A waveguide of width 3 with one bulge

x | 0 | 3 | 6 | 8 | 12 | 14 | 16 | 18 | 19
ceiling | 3 | −1 | 0 | −1 | −4 | −4 | −7 | −6 | −4
floor | 0 | −2 | −4 | −4 | −5 | −6 | −8 | −8 | −7

Two hard walls run straight between these heights, and level beyond them. Bound the eigenvalues λₙ of −∇² below the continuum.

Bounds are rounded outwards (lower ones down, upper ones up).

The continuum's edge is π²/9 = 1.096623. A cross-section of width w costs at least V = π²/w², so the lowest level of −f″ + Vf is a lower bound. Trial states f(x) times the local transverse ground state instead see W = V + (π²(a² + ab + b²)/3 + (a − b)²/4)/w², where a and b are the floor's and ceiling's slopes. So every level of −f″ + Wf is an upper bound (Born–Huang).

x | w | a, b | Ww²
0 to 3 | 3 to 1 | −2/3, −4/3 | 55π²/27 + 1/9 = 20.22
3 to 6 | 1 to 4 | −2/3, 1/3 | 10π²/9 + 1/4 = 11.22
6 to 8 | 4 to 3 | 0, −1/2 | 13π²/12 + 1/16 = 10.75
8 to 12 | 3 to 1 | −1/4, −3/4 | 61π²/48 + 1/16 = 12.61
12 to 14 | 1 to 2 | −1/2, 0 | 13π²/12 + 1/16 = 10.75
14 to 16 | 2 to 1 | −1, −3/2 | 31π²/12 + 1/16 = 25.56
16 to 18 | 1 to 2 | 0, 1/2 | 13π²/12 + 1/16 = 10.75
18 to 19 | 2 to 3 | 1, 2 | 10π²/3 + 1/4 = 33.15

At the energy edge − κ², the solution that decays on the left starts with f′/f = κ. By Sturm, a level lies lower exactly if f has a node or ends with f′/f < −κ. In unit steps, integrate with each step's least V at κ = 0.36, and with its largest W at κ = 0. The integration carries unrounded values.

to x | w there | least V | f′/f | largest W | f′/f
1 | 7/3 | 1.097 | 0.360 | 3.713 | 1.495
2 | 5/3 | 1.813 | 0.800 | 7.278 | 2.478
3 | 1 | 3.553 | 1.565 | 20.216 | 4.4
4 | 2 | 2.467 | 1.251 | 11.216 | 3.183
5 | 3 | 1.097 | 0.625 | 2.804 | 1.389
6 | 4 | 0.617 | 0.133 | 1.246 | 0.659
7 | 7/2 | 0.617 | −0.230 | 0.878 | 0.247
8 | 3 | 0.806 | −0.529 | 1.195 | 0.276
9 | 5/2 | 1.097 | −0.822 | 2.017 | 0.815
10 | 2 | 1.579 | −0.993 | 3.151 | 1.389
11 | 3/2 | 2.467 | 0.116 | 5.602 | 2.110
12 | 1 | 4.386 | 1.770 | 12.605 | 3.391
13 | 3/2 | 4.386 | 1.847 | 10.755 | 3.108
14 | 2 | 2.467 | 1.268 | 4.780 | 1.939
15 | 3/2 | 2.467 | 1.229 | 11.360 | 3.201
16 | 1 | 4.386 | 1.831 | 25.559 | 4.9
17 | 3/2 | 4.386 | 1.849 | 10.755 | 3.111
18 | 2 | 2.467 | 1.269 | 4.780 | 1.939
19 | 3 | 1.097 | 0.628 | 8.287 | 2.677

The first ends above −0.36 with no node, so no level is below 0.9670. The second fails to show binding. These and finer steps give these levels, where with V only the first is a bound:

step | levels with V | with W
1 | 0.9686 | unbound
1/4 | 1.0753 | unbound
1/32 | unbound | unbound

Neumann cuts at x = 0 and 19 leave level 1 at or above 1.219, so no level lies below the edge.